The Ising ferromagnet in a field on a three-dimensional net with coordination 3, 4 and 5, from its Lee–Yang zeros

The infinite net has sites A to E in each cell (r₁,r₂,r₃). The bonds are A–C, A–C(0,0,−1), A–D, A–D(0,0,−1), B–B(1,0,0), B–C, B–E, B–E(0,0,−1), D–D(1,0,0), D–E(0,−1,0), E–E(1,0,0) and their translates, where a bare letter means cell 0. Relative to all spins up, each bond of unlike spins has weight u = e^(−2βJ) = 3/4, and each down spin z = e^(−2βh) = 1/2. Bound p = lim (ln Z)/N per site.

Bounds are rounded outwards (lower ones down, upper ones up), and the table's gaps come from the printed numbers.

By Lee and Yang all zeros lie at z = e^(iθ), so p is the mean of g(x) = ½ ln(1/4 + (1/2)x) over x = 2 − 2cos θ in [0, 4], and g's derivatives alternate in sign. The cluster expansion p = Σ bₖzᵏ gives cₖ = ⟨cos kθ⟩ = −k bₖ, and then ⟨x⟩ = 2 − 2c₁, ⟨x²⟩ = 6 − 8c₁ + 2c₂, and so on.

A cell has one site of coordination 3, one site of coordination 4 and three sites of coordination 5, eleven bonds, no triangles and four four-rings. Expanding the density of down spins on Weitz's tree of self-avoiding walks gives, per cell of five sites:
5b₁ = u³ + u⁴ + 3u⁵, so c₁ = −297/1024
5b₂ = 2u⁵ + (1/2)u⁶ + (9/2)u⁸ − 2u⁹ − (15/2)u¹⁰, so c₂ ≈ −0.1766
5b₃ = u⁶ + u⁷ + 2u⁸ + (1/3)u⁹ − 2u¹⁰ + 10u¹¹ − (29/3)u¹² − 42u¹³ + 9u¹⁴ + 32u¹⁵, so c₃ ≈ −0.07825
5b₄ = 3u⁸ + 2u⁹ − 5u¹⁰ + 10u¹¹ + (49/4)u¹² − 28u¹³ − 24u¹⁵ − (711/4)u¹⁶ + 90u¹⁷ + 337u¹⁸ − 50u¹⁹ − (683/4)u²⁰, so c₄ ≈ −0.02834
5b₅ = 3u⁹ + u¹⁰ + 5u¹² + 5u¹³ + 44u¹⁴ + (31/5)u¹⁵ − 238u¹⁶ − 130u¹⁷ + 165u¹⁸ − 474u¹⁹ + (2426/5)u²⁰ + 2261u²¹ − 778u²² − 2700u²³ + 316u²⁴ + (5148/5)u²⁵, so c₅ ≈ 0.002851
5b₆ = u¹⁰ + 4u¹¹ + (17/2)u¹² − 19u¹³ + (65/2)u¹⁴ + (338/3)u¹⁵ − 80u¹⁶ − 76u¹⁷ − (677/6)u¹⁸ − 1286u¹⁹ − 616u²⁰ + 2984u²¹ + 156u²² + 122u²³ + (21307/2)u²⁴ − 6410u²⁵ − 25232u²⁶ + (20230/3)u²⁷ + (43783/2)u²⁸ − 2175u²⁹ − 6703u³⁰, so c₆ ≈ 0.02330
The next cₖ are about 0.0291, 0.0294, 0.0200, 0.00541.

For k = 0, 1, …, the moments mₖ = ⟨xᵏ⟩ begin 1, 1321/512, then about 7.96704, 26.7381, 93.7882, 337.895. The means of (4 − x)xᵏ begin 727/512, then about 2.35327, 5.13011, 13.1640, 37.2584. These means, and the rules and series below, use the unrounded cₖ.

A Gauss, Radau or Lobatto rule replaces the spectrum by a few weighted nodes with the same moments up to order K, fixing none, one or both ends of x's range as nodes. The others are the roots of a polynomial that is orthogonal under the weight which vanishes at those ends. The rule integrates a Hermite interpolant of g, whose remainder has one sign, so rules with a node at 0 give lower bounds and the others upper bounds.
K = 1: Lobatto gives (727/2048) g(0) + 0.6450 g(4) ≈ −0.2461 + 0.2615, so p ≥ 0.015.
   Gauss gives g(1321/512), so p ≤ 0.216.
K = 2: Radau gives 0.1645 g(0) + 0.8355 g(3.088) ≈ −0.114 + 0.244, so p ≥ 0.130.
   Radau gives 0.6061 g(1.657) + 0.3939 g(4) ≈ 0.023 + 0.160, so p ≤ 0.183.
K = 3: Lobatto gives 0.08511 g(0) + 0.5931 g(2.180) + 0.3218 g(4) ≈ −0.059 + 0.087 + 0.130, so p ≥ 0.158.
   Gauss, from the roots of x² − 4.7186x + 4.2073, gives 0.4053 g(1.194) + 0.5947 g(3.525) ≈ −0.0337 + 0.2080, so p ≤ 0.175.
K = 4: Radau, from the roots of x² − 5.25307x + 5.85772, gives 0.04634 g(0) + 0.43995 g(1.6063) + 0.5137 g(3.647) ≈ −0.03212 + 0.01139 + 0.18730, so p ≥ 0.1665.
   Radau, from the roots of x² − 3.790123x + 2.668506, gives 0.2889 g(0.9345) + 0.466866 g(2.85566) + 0.24422 g(4) ≈ −0.04801 + 0.12080 + 0.09902, so p ≤ 0.1719.

Gaps are relative to the last row's midpoint, p ≈ 0.171, and K = 9 is skipped.
K | p ≥ | p ≤ | gap/p
5 | 0.1692 | 0.1711 | 1.1%
6 | 0.17017 | 0.17081 | 0.37%
7 | 0.17049 | 0.17072 | 0.13%
8 | 0.170607 | 0.170689 | 0.048%
10 | 0.170664 | 0.170675 | 0.0064%
These rules and 10 exact moments took 12 s. The cluster expansion begins with about 0.1450 + 0.02208 + 0.003261 + 0.0004427 ≈ 0.1708. Over a range of z, K = 8 gives:
z | p ≥ | p ≤
1/10 | 0.029913 | 0.029914
1/4 | 0.078462 | 0.078464
1/2 | 0.170607 | 0.170689
3/4 | 0.2772 | 0.2788
9/10 | 0.3451 | 0.3505

The magnetization is M = ⟨(3/4)/(1/4 + (1/2)x)⟩. That function's derivatives have the opposite signs, so the K = 10 rules swap sides and give 0.60016 ≤ M ≤ 0.60037. Using only |cₖ| ≤ 1 beyond order 10 would leave a gap of 0.00016 in p, 15 times the one in the row K = 10.